Lattice gas on the Shastry–Sutherland lattice, with V₁, V₂, V₄, V₅ and V₆

The infinite Shastry–Sutherland lattice has sites (1,−2), (−2,−1), (2,1), (−1,2), repeated with periods (6,0) and (0,6), with metric R² = x² + y². Each site has an occupation n = 0 or 1, and H = Σ V nᵢnⱼ, counting each pair once, with couplings labelled by symmetry class.

class | R² | example | pairs per site
1 | 8 | (4,−1) to (2,1) | 1/2
2 | 10 | (2,1) to (−1,2) | 2
4 | 32 | (1,−2) to (5,2) | 1/2
5 | 34 | (1,−2) to (−4,1) | 2
6 | 36 | (−4,1) to (2,1) | 2

Bound the least energy per site E₀ at each density θ from 0 to 1/2, for (V₁, V₂, V₄, V₅, V₆) = (3, 1, 1, 1, −1), (6, 3, 3, 4, −2), (−10, 3, 4, 2, 3) and (5, 1, −1, 1, 1).

With spatial averages θ = ⟨n⟩ and P = ⟨nᵢnⱼ⟩, the energy per site is E = (1/2)V₁P₁ + 2V₂P₂ + (1/2)V₄P₄ + 2V₅P₅ + 2V₆P₆. An inequality that holds in every state of a small cluster can be averaged over all the cluster's symmetry images. That makes it a linear constraint on these moments in any configuration, periodic or not. Below, a, b, c, … are the values on a cluster's sites, in order, and brackets give the classes of their pairs. Coexisting domains of two structures attain the chord between their points (θ, E). Kanamori's method proves a chord to be E₀ by writing E minus the chord as a sum of nonnegative terms.

For (3, 1, 1, 1, −1), E = (3/2)P₁ + 2P₂ + (1/2)P₄ + 2P₅ − 2P₆. A search of periodic cells suggests these structures, with moments (θ, P₁, P₂, P₄, P₅, P₆):
I: the empty lattice; (0, 0, 0, 0, 0, 0); E = 0
II: particles only where x + y ≡ 2 mod 3 (4-site cell); (1/4, 0, 0, 0, 0, 1/4); E = −1/2
III: particles only where x ≡ 2 mod 3 (4-site cell); (1/2, 0, 1/4, 0, 1/4, 1/2); E = 0

On the pair a (−4,1), b (2,1) [in class 6], L₁ = ⟨a(1−b)⟩ = θ − P₆ ≥ 0.
Chord I–II is exact, as E + 2θ = 2L₁ + (3/2)P₁ + 2P₂ + (1/2)P₄ + 2P₅ ≥ 0.
On the triangle a (−4,1), b (2,1), c (1,4) [bc in class 2; ac in 5; ab in 6], the integer N = a−b+c has ⟨N⟩ = θ and ⟨N²⟩ = 3θ − 2P₂ + 2P₅ − 2P₆, so N(N−1) ≥ 0 gives L₂ = θ − P₂ + P₅ − P₆ ≥ 0.
On the rhombus a (1,−2), b (4,−1), c (2,1), d (5,2) [bc in 1; ab, ac, bd, cd in 2; ad in 4], N = a+b+c+d has ⟨N⟩ = 4θ and ⟨N²⟩ = 4θ + 2P₁ + 8P₂ + 2P₄, so (N−1)(N−2) ≥ 0 gives L₃ = 1 − 4θ + P₁ + 4P₂ + P₄ ≥ 0.
On a (4,−1), b (2,1), c (−1,2), d (1,4) [ab, cd in 1; bc, bd in 2; ac, ad in 5], N = a+b+c+d has ⟨N⟩ = 4θ and ⟨N²⟩ = 4θ + 4P₁ + 4P₂ + 4P₅, so (N−1)(N−2) ≥ 0 gives L₄ = 1 − 4θ + 2P₁ + 2P₂ + 2P₅ ≥ 0.
Chord II–III is exact, as E − (2θ − 1) = L₁ + L₂ + (1/2)L₃ + (1/2)L₄ ≥ 0.

So at chemical potential μ the ground state has θ = 1/4 for −2 < μ < 2. A linear program at fixed θ also bounds E₀, starting from the range that the one-site moment leaves each term alone (Fréchet's inequalities). The table gives its bound at the θ of II and III as larger clusters are admitted, and the worst gap there, relative to the 1 by which III beats a random arrangement with the same θ, which has E = 1.

θ | 1/4 | 1/2 | gap
each term alone (Fréchet) | −1/2 | −1 | 100%
plus L on ≤ 3 sites | −1/2 | −1 | 100%
plus L on ≤ 4 sites | −1/2 | 0 | 0

For (6, 3, 3, 4, −2), E = 3P₁ + 6P₂ + (3/2)P₄ + 8P₅ − 4P₆. The candidates are:
I: θ = 0, E = 0
II: θ = 1/4, E = −1
IV: particles only where x ≡ 0 mod 2 (4-site cell); (1/2, 1/2, 0, 1/2, 0, 1/2); E = 1/4

Chord I–II is exact, as E + 4θ = 4L₁ + 3P₁ + 6P₂ + (3/2)P₄ + 8P₅ ≥ 0.
Chord II–IV is exact, as E − (5θ − 9/4) = (5/2)L₁ + (3/2)L₂ + (3/2)L₃ + (3/4)L₄ + 5P₅ ≥ 0.
So θ = 1/4 for −4 < μ < 5. At θ = 1/2 the linear program's bound, with Fréchet's inequalities always kept, drops from 1/4 to 0 without L₂, −1/2 without L₃ and 0 without L₄. No other single L matters there.

For (−10, 3, 4, 2, 3), E = −5P₁ + 6P₂ + 2P₄ + 4P₅ + 6P₆. The candidates are:
I: θ = 0, E = 0
V: particles only at (−7,−4), (−5,−2), (4,−1), (2,1), (10,5), (8,7), (−1,8), (1,10), with periods (18,0), (0,18) (36-site cell); (2/9, 2/9, 0, 0, 0, 0); E = −10/9
VI: particles only where y ≡ 1, 8 mod 9 (12-site cell); (1/3, 1/3, 0, 0, 0, 1/6); E = −2/3
VII: particles only at (10,−7), (8,−5), (−7,−4), (−1,−4), (−5,−2), (1,−2), (4,−1), (2,1), (−7,2), (−5,4), (4,5), (10,5), (2,7), (8,7), (−1,8), (1,10), with periods (18,0), (0,18) (36-site cell); (4/9, 4/9, 1/9, 1/9, 1/9, 1/6); E = 1/9
VIII: particles only where x − y ≡ 1, 5, 7, 11, 15, 21 mod 24 (16-site cell); (1/2, 1/2, 1/8, 1/4, 1/8, 1/4); E = 3/4

On (4,−1), (2,1) [in class 1], L₅ = ⟨b(1−a)⟩ = θ − P₁ ≥ 0.
Chord I–V is exact, as E + 5θ = 5L₅ + 6P₂ + 2P₄ + 4P₅ + 6P₆ ≥ 0.
On (4,−1), (2,1), (−1,2) [ab in 1; bc in 2; ac in 5], (a−b+c)(a−b+c−1) ≥ 0 gives L₆ = θ − P₁ − P₂ + P₅ ≥ 0.
On a (1,−2), b (−2,−1), c (4,−1), d (2,1), e (−1,2), f (5,2), g (1,4), k (−2,5), l (4,5), add these lines, whose means follow the arrows:
  −(e + g) − 2(a + b + c + f + k + l) → −14θ
  −2(cd + eg) → −4P₁
  2(ab + ac + cf + fl) + be + de + dg + ek + gk + gl → 14P₂
  2(af + dk) → 4P₄
  bg + ce + cg + el → 4P₅
  2(ag + bc + bk + cl + ef + kl) → 12P₆
Over 2⁹ states the least sum is −4, so L₇ = 2 − 7θ − 2P₁ + 7P₂ + 2P₄ + 2P₅ + 6P₆ ≥ 0.
Chord V–VI is exact, as E − (4θ − 2) = 2L₅ + L₆ + L₇ + P₅ ≥ 0.
On a (1,−2), b (−4,1), c (2,1), d (1,4) [ac, cd in 2; ab, bd in 5; ad, bc in 6], N = a+b+c+d has ⟨N⟩ = 4θ and ⟨N²⟩ = 4θ + 4P₂ + 4P₅ + 4P₆, so (N−1)(N−2) ≥ 0 gives L₈ = 1 − 4θ + 2P₂ + 2P₅ + 2P₆ ≥ 0.
On a (1,−2), b (2,1), c (−1,2), d (5,2), e (1,4), add:
  −2(a + b + d) → −6θ
  −2ce → −2P₁
  2(ab + bd) + bc + be → 6P₂
  2ad → 2P₄
  2(ae + cd) → 4P₆
Over 2⁵ states the least sum is −2, so L₉ = 1 − 3θ − P₁ + 3P₂ + P₄ + 2P₆ ≥ 0.
Chord VI–VII is exact, as E − (7θ − 3) = L₅ + 2L₆ + L₈ + 2L₉ ≥ 0.
On (1,−2), (2,1), (5,2) [ab, bc in 2; ac in 4], (a+b+c−1)(a+b+c−2) ≥ 0 gives L₁₀ = 1 − 3θ + 2P₂ + P₄ ≥ 0.
On the sites of L₇, add:
  −2(e + g) − 4(a + b + c + f + k + l) → −28θ
  −2(cd + eg) → −4P₁
  2(ab + ac + cf + fl) + be + ek + gk + gl → 12P₂
  2(af + dk) → 4P₄
  bg + ce + cg + el → 4P₅
  2(ag + bc + bk + cl + ef + kl) → 12P₆
Over 2⁹ states the least sum is −10, so L₁₁ = 5 − 14θ − 2P₁ + 6P₂ + 2P₄ + 2P₅ + 6P₆ ≥ 0.
Chord VII–VIII is exact, as E − ((23/2)θ − 5) = (5/2)L₅ + L₆ + (3/4)L₈ + (1/2)L₁₀ + (3/4)L₁₁ ≥ 0.
So θ = 2/9 for −5 < μ < 4, θ = 1/3 for 4 < μ < 7 and θ = 4/9 for 7 < μ < 23/2. At θ = 1/2 the linear program's bound drops from 3/4 to 1/2 without L₆, 1/2 without L₈, 2/3 without L₁₀ and 1/2 without L₁₁. No other single L matters there.

For (5, 1, −1, 1, 1), E = (5/2)P₁ + 2P₂ − (1/2)P₄ + 2P₅ + 2P₆. The candidates are:
I: θ = 0, E = 0
IX: particles only where x − y ≡ 1, 2 mod 9 (12-site cell); (1/6, 0, 0, 1/6, 0, 0); E = −1/12
X: particles only where x + y ≡ 1, 11 mod 12 (8-site cell); (1/4, 0, 0, 0, 0, 0); E = 0
XI: particles only at (4,−7), (−4,−5), (−7,−4), (1,−2), (10,−1), (2,1), (5,2), (−5,4), (−2,5), (8,7), (−1,8), (7,10), with periods (18,0), (0,18) (36-site cell); (1/3, 0, 1/9, 1/3, 1/9, 0); E = 5/18
XII: particles only at (1,−14), (4,−7), (5,−4), (1,−2), (−16,1), (2,1), (−13,2), (−1,2), (−2,5), (1,10), with periods (6,6), (18,−18) (24-site cell); (5/12, 0, 1/6, 1/6, 1/6, 0); E = 7/12
XIII: particles only where 3x + y ≡ 1, 11 mod 12 (8-site cell); (1/2, 0, 1/4, 0, 1/4, 0); E = 1

On (1,−2), (5,2) [in class 4], L₁₂ = ⟨b(1−a)⟩ = θ − P₄ ≥ 0.
Chord I–IX is exact, as E + (1/2)θ = (1/2)L₁₂ + (5/2)P₁ + 2P₂ + 2P₅ + 2P₆ ≥ 0.
On a (1,−2), b (−2,−1), c (4,−1), d (2,1), e (−1,2), f (5,2), g (1,4), add:
  a − (b + c + d + e + g) → −4θ
  cd + eg → 2P₁
  ab + ac + ad + be + de + dg → 6P₂
  −2af → −2P₄
  bg + ce + cg → 3P₅
  2ef + ag + bc → 4P₆
  bd − ae → 0, in a further class 3, with R² = 20
Over 2⁷ states the least sum is −1, so L₁₃ = 1 − 4θ + 2P₁ + 6P₂ − 2P₄ + 3P₅ + 4P₆ ≥ 0.
Chord IX–X is exact, as E − (θ − 1/4) = (1/4)L₁₃ + 2P₁ + (1/2)P₂ + (5/4)P₅ + P₆ ≥ 0.
On a (1,−2), b (4,−1), c (2,1), d (−1,2), e (5,2), f (1,4), add:
  −2(b + c + d + f) → −8θ
  2(bc + df) → 4P₁
  2(cd + cf) + ab + ac + be + ce → 8P₂
  −2ae → −2P₄
  2(bd + bf) → 4P₅
  2(af + de) → 4P₆
Over 2⁶ states the least sum is −2, so L₁₄ = 1 − 4θ + 2P₁ + 4P₂ − P₄ + 2P₅ + 2P₆ ≥ 0.
On a (−4,−5), b (2,−5), c (−1,−4), d (5,−4), e (−5,−2), f (1,−2), g (−2,−1), k (4,−1), l (−4,1), m (2,1), o (−1,2), p (5,2), r (−5,4), s (1,4), t (−2,5), u (4,5), add:
  −(b + e + p + t) − 2(a + d + f + g + m + o + r + u) − 3(c + k + l + s) → −32θ
  2(cf + gl + km + os) → 8P₁
  ac + ae + bc + bd + bf + dk + eg + el + kp + lr + mp + ot + pu + rt + st + su → 16P₂
  −(bg + eo + fp + mt) → −4P₄
  2(af + cm + dm + fl + gr + gs + ko + ou) + ck + cl + ks + ls → 20P₅
  2(al + cd + ku + rs) + ab + bm + co + dp + ef + er + fs + gk + gt + lm + op + tu → 20P₆
Over 2¹⁶ states the least sum is −8, so L₁₅ = 2 − 8θ + 2P₁ + 4P₂ − P₄ + 5P₅ + 5P₆ ≥ 0.
Chord X–XI is exact, as E − ((10/3)θ − 5/6) = (1/6)L₁₄ + (1/3)L₁₅ + (3/2)P₁ ≥ 0.
On the sites of L₁₅, add:
  −2(b + e + p + t) − 4(a + d + r + u) − 10(c + f + g + k + l + m + o + s) → −104θ
  7(cf + gl + km + os) → 28P₁
  4(fg + fm + go + mo) + 3(cg + fk + lo + ms) + 2(ac + ae + bc + bd + bf + dk + eg + el + kp + lr + mp + ot + pu + rt + st + su) → 60P₂
  −4(bg + eo + fp + mt) → −16P₄
  5(cm + fl + gs + ko) + 4(af + dm + gr + ou) + 3(ck + cl + ks + ls) → 48P₅
  4(bm + ef + gt + op) + 3(co + fs + gk + lm) + 2(ab + al + cd + dp + er + ku + rs + tu) → 44P₆
Over 2¹⁶ states the least sum is −28, so L₁₆ = 7 − 26θ + 7P₁ + 15P₂ − 4P₄ + 12P₅ + 11P₆ ≥ 0.
On a cluster of 16 sites, optimized weights (not listed), checked on all 2¹⁶ states, give L₁₇ = 6 − 24θ + 5P₁ + 14P₂ − 3P₄ + 13P₅ + 14P₆ ≥ 0.
Chord XI–XII is exact, as E − ((11/3)θ − 17/18) = (7/36)L₁₅ + (1/18)L₁₆ + (1/36)L₁₇ + (19/12)P₁ + (1/36)P₆ ≥ 0.
On a (−2,−1), b (2,−5), c (2,1), d (−4,1) [da in 1; ab in 4; bc, cd in 6], one of a = b, b ≠ c, c ≠ d, d ≠ a must fail. Their failure rates obey (2θ − 2P₄) + 2(1 − 2θ + 2P₆) + (1 − 2θ + 2P₁) ≥ 1, or L₁₈ = 1 − 2θ + P₁ − P₄ + 2P₆ ≥ 0.
Chord XII–XIII is exact, as E − (5θ − 3/2) = L₄ + (1/2)L₁₈ + P₆ ≥ 0.
So θ = 1/6 for −1/2 < μ < 1, θ = 1/4 for 1 < μ < 10/3, θ = 1/3 for 10/3 < μ < 11/3 and θ = 5/12 for 11/3 < μ < 5. At θ = 1/2 the linear program's bound drops from 1 to 9/10 without L₄ and 25/28 without L₁₈. No other single L matters there.

The searches whose results were kept took 4 s.